Weighted Anderson clusters for the spin-½ Heisenberg ladder with unequal legs

Each cell n ∈ ℤ has spins aₙ and bₙ of length ½ (ħ = 1), and

H = Σₙ [aₙ·aₙ₊₁ + 0.5 bₙ·bₙ₊₁ + 0.25 aₙ·bₙ].

Bound the ground-state energy per cell, e, by sharing each coupling among its copies in a finite cluster, equally and then optimally.

Gaps and percentage ranges come from the printed, rounded bounds, and the ranges are rounded outwards (lower ends down, upper ends up).

If the translates of K add up to H, then e is at least K's lowest level. All bounds are verified and rounded outwards. On the consecutive sites a₁, b₁, a₂, b₂ (written a₁…b₂), equal shares give

K = a₁·a₂ + (1/2) b₁·b₂ + (1/8) (a₁·b₁ + a₂·b₂).

For total spin 0, with a₁ + b₁ of length 0 or 1, the matrix is [[−3/16, −3√3/8], [−3√3/8, −11/16]]. The sectors of K begin at −(7 + 2√31)/16 ≈ −1.1335 for total spin 0 (2 multiplets), −0.633 for 1 (3) and 0.4375 for 2 (1). So e ≥ −1.134.

On a₁…b₃, equal shares give

K = (1/2) (a₁·a₂ + a₂·a₃) + (1/4) (b₁·b₂ + b₂·b₃) + (1/12) (a₁·b₁ + a₂·b₂ + a₃·b₃).

The sectors of K begin at −0.8184 for total spin 0 (5 multiplets), −0.739 for 1 (9), −0.359 for 2 (5) and 0.4375 for 3 (1). So e ≥ −0.819.

The lowest multiplet has ⟨a₁·b₁⟩ = −0.38, ⟨a₂·b₂⟩ = −0.14 and ⟨a₃·b₃⟩ = −0.38. To first order, moving part of a positive coupling to a copy with a higher mean raises the level. Optimizing and rounding gives

K = 0.5 a₁·a₂ + 0.5 a₂·a₃ + 0.25 b₁·b₂ + 0.25 b₂·b₃ − 0.05 a₁·b₁ + 0.35 a₂·b₂ − 0.05 a₃·b₃.

The sectors of K begin at −0.770 for total spin 0, −0.773 for 1, −0.483 for 2 and 0.4375 for 3. So e ≥ −0.773. This cluster's −0.772 in the table below uses the shares before rounding.

Matrix-product states of bond dimension χ give e ≤ −0.601 (χ = 2), −0.678 (χ = 4), −0.689 (χ = 8), −0.694 (χ = 16) and −0.695 (χ = 32 to 48). For 12 of the 22 clusters tried, picked by their results, the table has the lower bound with equal shares, that level's total spin, and the bound with optimized shares. A gap is the distance to −0.695 as a fraction of |e| ≈ 0.695.

cluster | spins | states | equal shares | total spin | gap | optimized | gap | time
a₁…b₂ | 4 | 16 | −1.134 | 0 | 63% | −1.134 | 63% | 0.01 s
a₁…a₃ | 5 | 32 | −0.888 | ½ | 28% | −0.887 | 28% | 0.01 s
a₁…b₃ | 6 | 64 | −0.819 | 0 | 18% | −0.772 | 11% | 0.01 s
a₁…a₄ | 7 | 128 | −0.806 | ½ | 16% | −0.768 | 11% | 0.02 s
a₁…b₄ | 8 | 256 | −0.824 | 0 | 19% | −0.767 | 10% | 0.08 s
a₁…a₅ | 9 | 512 | −0.772 | ½ | 11% | −0.738 | 6.2% | 0.1 s
a₁…b₅ | 10 | 1024 | −0.771 | 0 | 11% | −0.726 | 4.5% | 0.2 s
a₁…a₆ | 11 | 2048 | −0.760 | ½ | 9.4% | −0.723 | 4.0% | 0.3 s
a₁…b₆ | 12 | 4096 | −0.768 | 0 | 11% | −0.723 | 4.0% | 2 s
a₁…a₇ | 13 | 8192 | −0.746 | ½ | 7.3% | −0.714 | 2.7% | 1 s
b₁…b₇ | 13 | 8192 | −0.754 | ½ | 8.5% | −0.719 | 3.5% | 1 s
b₁…a₈ | 14 | 16384 | −0.736 | 1 | 5.9% | −0.712 | 2.4% | 3 s

So −0.712 ≤ e ≤ −0.695. The lower bound comes from the row b₁…a₈, whose shares are listed below. Optimized, a₁…b₅ already beats the −0.736 of 14 spins with equal shares. On a₁…a₆ optimizing gains 0.037. With the rest kept equal, reweighting aₙ·aₙ₊₁ alone recovers 59% of the unrounded gain; bₙ·bₙ₊₁ alone, 18%; aₙ·bₙ alone, 5% (separate gains need not add up).

On b₁…a₈, the rounded shares below, listed from left to right, prove e ≥ −0.712. At the optimum, some state of the lowest level gives all copies of a term one mean. The means are uncertified.

term | copies' means at equal shares | new shares | common mean at the optimum | trial state
aₙ·aₙ₊₁ | −0.58, −0.35, −0.44, −0.46, −0.34, −0.60 | 0.07, 0.19, 0.27, 0.25, 0.16, 0.06 | −0.444 | −0.429
bₙ·bₙ₊₁ | −0.58, −0.35, −0.44, −0.44, −0.36, −0.56 | 0.03, 0.07, 0.12, 0.13, 0.11, 0.04 | −0.439 | −0.428
aₙ·bₙ | −0.17, −0.16, −0.21, −0.18, −0.19, −0.15 | 0, 0.04, 0.07, 0.08, 0.05, 0.01 | −0.191 | −0.213

The classical energy is −0.4375, so fluctuations deepen it by 58.8 to 62.8%. Linear spin-wave theory gives −0.6679, above [−0.712, −0.695].

With coupling J on aₙ·bₙ, the cluster a₁…b₃ has these rounded best shares. The upper bounds use χ ≤ 16.

J | equal-share bound | shares of aₙ·aₙ₊₁ | bₙ·bₙ₊₁ | aₙ·bₙ | e ≥ | e ≤
0.125 | −0.783 | 0.5, 0.5 | 0.25, 0.25 | −0.02, 0.165, −0.02 | −0.756 | −0.672
0.375 | −0.858 | 0.5, 0.5 | 0.25, 0.25 | −0.05, 0.475, −0.05 | −0.803 | −0.726
0.5 | −0.901 | 0.5, 0.5 | 0.25, 0.25 | 0, 0.5, 0 | −0.847 | −0.766
0.75 | −0.998 | 0.5, 0.5 | 0.25, 0.25 | 0, 0.75, 0 | −0.9375 | −0.867